The order of the low levels of He₃⁴⁺ (equilateral triangle, R = 2 bohr)

Two electrons move in the continuum around fixed nuclei: He(1), He(2) and He(3) form an equilateral triangle of side R, where R = 2. In atomic units Ĥ = h₁ + h₂ + 1/r₁₂, with h = −∇²/2 − 2/r_He(1) − 2/r_He(2) − 2/r_He(3). Energies omit the nuclear repulsion, 3·4/2 = 6. The point group is D3h, with He(1) at (1.15, 0, 0), He(2) at (−0.58, 1.00, 0) and He(3) at (−0.58, −1.00, 0). Levels are numbered 1¹A₁′, 2¹A₁′, … in each sector. How much of their order can be proved?

Bounds are rounded outwards (lower ones down, upper ones up). Gaps come from the printed numbers.

The states of h below −1.5 are counted by the eigenvalues above 1 of its Birman–Schwinger kernel. Expanding that in 1518 Sturmians, with a bound on the rest, shows that eigenvalue number 13 is at most 0.938, so there are only 12: 3×a₁′ + 3×e′ + a₂″ + e″. Gaussian orbitals |i⟩ approximate those, and a₂″ + 3×a₁′ + a₂′ + 3×e′ + e″ more allow for correlation. Bounds on their residuals prove h ≥ Σ eᵢ|i⟩⟨i| − 1.5(1 − P), where P projects on all 25. These are the main ones used below, with their radius about the centre of charge and their e:

orbital | √⟨r²⟩ | e
1a₁′ | 1.21 | −4.389
1e′ | 1.39 | −3.784
1a₂″ | 1.72 | −2.414
2a₁′ | 2.01 | −2.064
2e′ | 2.0 | −2.052

Without repulsion a configuration has its bare energy, the sum of its e. A state with an electron outside P is only known to lie above −4.389 − 1.5 = −5.889, a ceiling on every bound from these orbitals. Bazley's projection restores part of the repulsion: by Cauchy–Schwarz, 1/r₁₂ is at least the operator that is (Q r₁₂ Q)⁻¹ on a set Q of configurations and 0 elsewhere, so that replacement lowers every level. Here Q holds all 625 products, and the true Ĥ in the same space gives upper bounds (8.8 s). Each gap is relative to the level's distance below the one-electron ion at −4.389.

level | leading configuration (uncertified) | its bare energy | lower | upper | gap
1¹A₁′ | (1a₁′)² 94% | −4.389 − 4.389 = −8.778 | −8.065 | −8.046 | 0.52%
1³E′ | 1a₁′ 1e′ over 99% | −4.389 − 3.784 = −8.173 | −7.648 | −7.641 | 0.22%
1¹E′ | 1a₁′ 1e′ 74% | −4.389 − 3.784 = −8.173 | −7.396 | −7.372 | 0.80%
1³A₂′ | (1e′)² over 99% | −3.784 − 3.784 = −7.568 | −7.067 | −7.059 | 0.30%
2¹E′ | (1e′)² 70% | −3.784 − 3.784 = −7.568 | −6.750 | −6.673 | 3.4%
2¹A₁′ | (1e′)² 88% | −3.784 − 3.784 = −7.568 | −6.632 | −6.548 | 3.9%
1³A₂″ | 1a₁′ 1a₂″ 98% | −4.389 − 2.414 = −6.803 | −6.282 | −6.270 | 0.64%
1¹A₂″ | 1a₁′ 1a₂″ 96% | −4.389 − 2.414 = −6.803 | −6.207 | −6.178 | 1.6%
1³A₁′ | 1a₁′ 2a₁′ 88% | −4.389 − 2.064 = −6.453 | −5.966 | −5.952 | 0.90%
2³E′ | 1a₁′ 2e′ 97% | −4.389 − 2.052 = −6.441 | −5.948 | −5.933 | 0.97%

The same calculation puts every other level at −5.901 or above, so exactly 3·1 + 2·2 + 3·3 + 2·6 = 28 states lie lower, counting each level's spin and spatial degeneracy. The proved order is 1¹A₁′ < 1³E′ < 1¹E′ < 1³A₂′ < 2¹E′ < 2¹A₁′ < 1³A₂″ < 1¹A₂″ < 1³A₁′ < 2³E′.

Separate Temple–Lehmann bounds with correlated Gaussians narrow 1¹A₁′ to [−8.0482249, −8.0482108], 1³E′ to [−7.64217729, −7.64217214], 1¹E′ to [−7.3745393, −7.3745185] and 2¹E′ to [−6.681885, −6.681786].

Where one configuration makes up at least half of both a triplet and a singlet of the same symmetry, the best of these enclosures test Hund's rule. The means are those of the pure configuration in each spin:

configuration | levels | ⟨r₁₂⟩ | ⟨1/r₁₂⟩ | singlet − triplet | lower level
1a₁′ 1e′ | 1³E′, 1¹E′ | 2.04, 1.34 | 0.541, 1.05 | [0.26763284, 0.26765879] | triplet
1a₁′ 1a₂″ | 1³A₂″, 1¹A₂″ | 2.08, 1.85 | 0.554, 0.682 | [0.063, 0.104] | triplet